Bound states of a network with six attractive vertices and two leads

The wires are AF, CD, CE, EF of length 1; AB, BC of length 2. Half-infinite leads start at C and D. A continuous ψ has the energy ∫ψ′² + Σαψ(vertex)², with α = −1 at A, B, C, D, E and F. Count the levels λ = −κ² below the continuum, and bound them.

Bounds on λ and κ are rounded outwards (lower ones down, upper ones up), and for the supersolution κ coth κℓ is rounded down and κ/sinh κℓ up. Percentages and factors come from the printed bounds, and are rounded up.

For given vertex values, named after the vertices, the least energy is approached with ψ linear on the wires and nearly constant on the leads:

A²/2 + 3C²/2 + E² + F² − AB − 2AF − BC − 2CD − 2CE − 2EF
= (1/2)(A − B − 2F)² − (1/2)(B + C + 2F)² + (E − C − F)² + (C − D)² − D².

With two negative squares, there are exactly two negative levels. Only five squares appear, so there is also a bounded solution at exactly zero energy.

Cutting every wire at its midpoint lowers all levels, and forcing ψ = 0 at a vertex's neighbours raises the lowest. Either way, each attractive vertex is left at the centre of a star, whose κ solves one equation.

vertex | cut star | pinned star
A | κ[tanh(κ/2) + tanh(κ)] = 1, κ ≤ 0.888 | unbound: Σ1/ℓ = 3/2 ≥ 1
B | κ[2 tanh(κ)] = 1, κ ≤ 0.772 | unbound: Σ1/ℓ = 1 ≥ 1
C | κ[1 + 2 tanh(κ/2) + tanh(κ)] = 1, κ ≤ 0.509 | unbound: Σ1/ℓ = 5/2 ≥ 1
D | κ[1 + tanh(κ/2)] = 1, κ ≤ 0.739 | unbound: Σ1/ℓ = 1 ≥ 1
E, F | κ[2 tanh(κ/2)] = 1, κ ≤ 1.044 | unbound: Σ1/ℓ = 2 ≥ 1

So λ₁ ≥ −1.09. No pinned star binds, though the network does.

For given vertex values, the least energy plus κ²∫ψ² is a quadratic form. Its matrix Q has the diagonal α + κ×(leads) + Σκ coth κℓ and the off-diagonals −κ/sinh κℓ. At κ = 0.88, (κ coth κℓ, κ/sinh κℓ) is (1.245, 0.882) for ℓ = 1; (0.933, 0.313) for ℓ = 2. Rounded down and applied to (21, 11, 8, 7, 19, 24), Q gives

A: 1.178×21 − 0.313×11 − 0.882×24 = 0.127
B: 0.866×11 − 0.313×(21 + 8) = 0.449
C: 3.303×8 − 0.313×11 − 0.882×(7 + 19) = 0.049
D: 1.125×7 − 0.882×8 = 0.819
E: 1.490×19 − 0.882×(8 + 24) = 0.086
F: 1.490×24 − 0.882×(21 + 19) = 0.48

Such a positive vector with no negative row (a supersolution) makes Q positive semidefinite, so λ₁ ≥ −0.7744. In general Q has one negative pivot for each level below −κ². Take the pivots from A to F.

At κ = 0.87 they are 1.17, 0.765, 3.15, 0.862, 1.16, 0.0028, and at 0.869 the negative one is F's −0.0020, so −0.7569 ≤ λ₁ ≤ −0.7551.
At κ = 0.425 they are 0.674, −0.063, 5.30, 0.307, 0.838, 0.0038, and at 0.424 the negative ones are B's −0.065 and F's −0.016, so −0.18063 ≤ λ₂ ≤ −0.17977.

Against those upper bounds, κ² of the deepest cut stars overstates the binding energies by at most 45% and a factor of 6.1, and the supersolution, with κ set just above the numerical ground state's, overstates the first by at most 2.6%.